Enclosing the natural occupation numbers of H₂NP

H₂NP is planar (yz), with N–P in that order along the twofold axis z. It has N–H = 1.02 Å, N–P = 1.65 Å and ∠HNP = 124°. Ĥ is the Coulomb Hamiltonian of 10 electrons (14 more are frozen) in 9 orbitals: 6a₁² 2b₂² 7a₁² 2b₁² 3b₂² of Hartree–Fock (RHF) in cc-pVDZ, and the span of their 4 most occupied MP2 natural virtuals. Its rounded integrals define a finite-basis problem, not the continuum one. Energies are in mEh, with totals counted from E(RHF) = −396.298 Eh. The Fock levels are 6a₁ −772 (45% on P), 2b₂ −690 (58% on N), 7a₁ −494 (73% on P), 2b₁ −461 (84% on N), 3b₂ −271 (96% on P), 3b₁ 203 (80% on P), 8a₁ 490 (64% on P), 4b₂ 597 and 5b₂ 801. Percentages are uncertified weights of orbitals on sets of like atoms and, below, of vectors in excitations i → a of the RHF determinant (only the largest are listed).

ψ is the lowest of 1408 ¹A₁ states (in C₂v), and n₁ ≥ … ≥ n₉ are the eigenvalues of its spin-summed one-electron density matrix. Given sharp floors L under its energy and β under the next level, bound them from the energies E and occupations of trial states φ: the normalized Møller–Plesset wavefunctions through a given order. Bounds are rounded outwards. Widths are taken from the printed bounds; other table entries, intermediate steps and diagnostics use unrounded values.

As an exception, sums of occupations come from their rounded bounds. The margin (±) from Weyl's inequality is rounded up.

The second ¹A₁ level (53% 2b₁ → 3b₁), rounded down, is β = 307. A verified Cholesky factorization of Ĥ − β plus a rank-one term proves that only ψ lies below it (this step needs the whole matrix, and is not timed below). A converged Temple bound gives L ≈ −79.1074. By Eckart, the angle between φ and ψ has sin²θ ≤ (E − L)/(β − L). Half of any orbital's occupation is a probability, sin²α, and no measurement separates two states by more than their angle, so α moves by at most θ. By min–max this holds for each n_k.

Order 2 lies 1.0641 above L, so θ ≤ arcsin √(1.0641/386.107) ≈ 0.05253. Its n₆ = 0.0369 has α = 0.1363, so ψ's lies between 2 sin²(0.1363 − θ) and 2 sin²(0.1363 + θ), in [0.013, 0.071]. Its n₅ = 1.9700 has α = 1.4480, so ψ's lies between 2 sin²(1.4480 − θ) and 2 sin²(1.4480 + θ), in [1.939, 1.991]. Weyl's inequality with the trace distance gives only n₆ = 0.0369 ± 0.105, which does not even prove it positive. The last column divides by the uncertified true n₆ = 0.0460.
φ | dimension | ms to find φ | E − L | θ ≤ | true θ (uncertified) | n₅ of φ | of ψ | n₆ of φ | of ψ | width/n₆
RHF | 1 | <0.1 | 79.1 | 0.470 | 0.23 | 2 | [1.590, 2] | 0 | [0, 0.410] | 8.9
order 1 | 73 | 1 | 7.64 | 0.142 | 0.083 | 1.9742 | [1.872, 2] | 0.0301 | [0, 0.137] | 3.0
order 2 | 737 | 2 | 1.06 | 0.0526 | 0.033 | 1.9700 | [1.939, 1.991] | 0.0369 | [0.013, 0.071] | 1.3
order 3 | 1357 | 3 | 0.184 | 0.0219 | 0.015 | 1.9648 | [1.952, 1.976] | 0.0428 | [0.031, 0.057] | 0.57
order 4 | 1408 | 4 | 0.0357 | 0.00962 | 0.0065 | 1.9634 | [1.958, 1.969] | 0.0444 | [0.038, 0.051] | 0.28
order 6 | 1408 | 5 | 0.00136 | 0.00188 | 0.0013 | 1.9621 | [1.9610, 1.9632] | 0.0457 | [0.0445, 0.0469] | 0.052
order 8 | 1408 | 6 | 5.13×10⁻⁵ | 0.000365 | 0.00024 | 1.9618 | [1.96164, 1.96205] | 0.0459 | [0.04569, 0.04614] | 0.0098

With order 8's θ ≤ 0.000365:
occupation | φ's natural orbital | in φ | α | in ψ
n₁ | 87% 6a₁ | 1.99138 | 1.50512 | [1.99128, 1.99149]
n₂ | 92% 3b₂ | 1.98940 | 1.49795 | [1.98929, 1.98952]
n₃ | 92% 2b₂ | 1.98245 | 1.47698 | [1.98231, 1.98259]
n₄ | 87% 7a₁ | 1.97534 | 1.45952 | [1.97517, 1.97550]
n₅ | 100% 2b₁ | 1.96184 | 1.43223 | [1.96164, 1.96205]
n₆ | 100% 3b₁ | 0.04591 | 0.15210 | [0.04569, 0.04614]
n₇ | 100% 8a₁ | 0.02562 | 0.11344 | [0.02546, 0.02579]
n₈ | 72% 4b₂ | 0.01744 | 0.09352 | [0.01730, 0.01758]
n₉ | 72% 5b₂ | 0.01060 | 0.07285 | [0.01049, 0.01071]

The weak occupations, from n₆ on, add up to [0.0989, 0.1003], while 10 less the others gives [0.0988, 0.1004]. Between 0.02 and 1.98, a common rule for choosing active orbitals, lie n₄ to n₇, and provably no others. Lowering L by 0.1 would widen n₆ to [0.036, 0.057], by 1 to [0.020, 0.082] and by 10 to [0, 0.189].

Varying N–P, with new orbitals, order 8 gives:
N–P | E − L | β − L | θ ≤ | n₅ of φ | of ψ | n₆ of φ | of ψ
1.65 Å | 5.13×10⁻⁵ | 386 | 0.000365 | 1.9618 (2b₁) | [1.96164, 1.96205] | 0.0459 (3b₁) | [0.04569, 0.04614]
1.90 Å | 0.000271 | 317 | 0.000925 | 1.9502 (2b₁) | [1.9496, 1.9508] | 0.0565 (3b₁) | [0.0558, 0.0572]
2.20 Å | 0.0223 | 247 | 0.00949 | 1.9387 (2b₁) | [1.931, 1.946] | 0.0672 (3b₁) | [0.060, 0.075]

So n₆ rises at each step from 1.65 Å to 2.20 Å.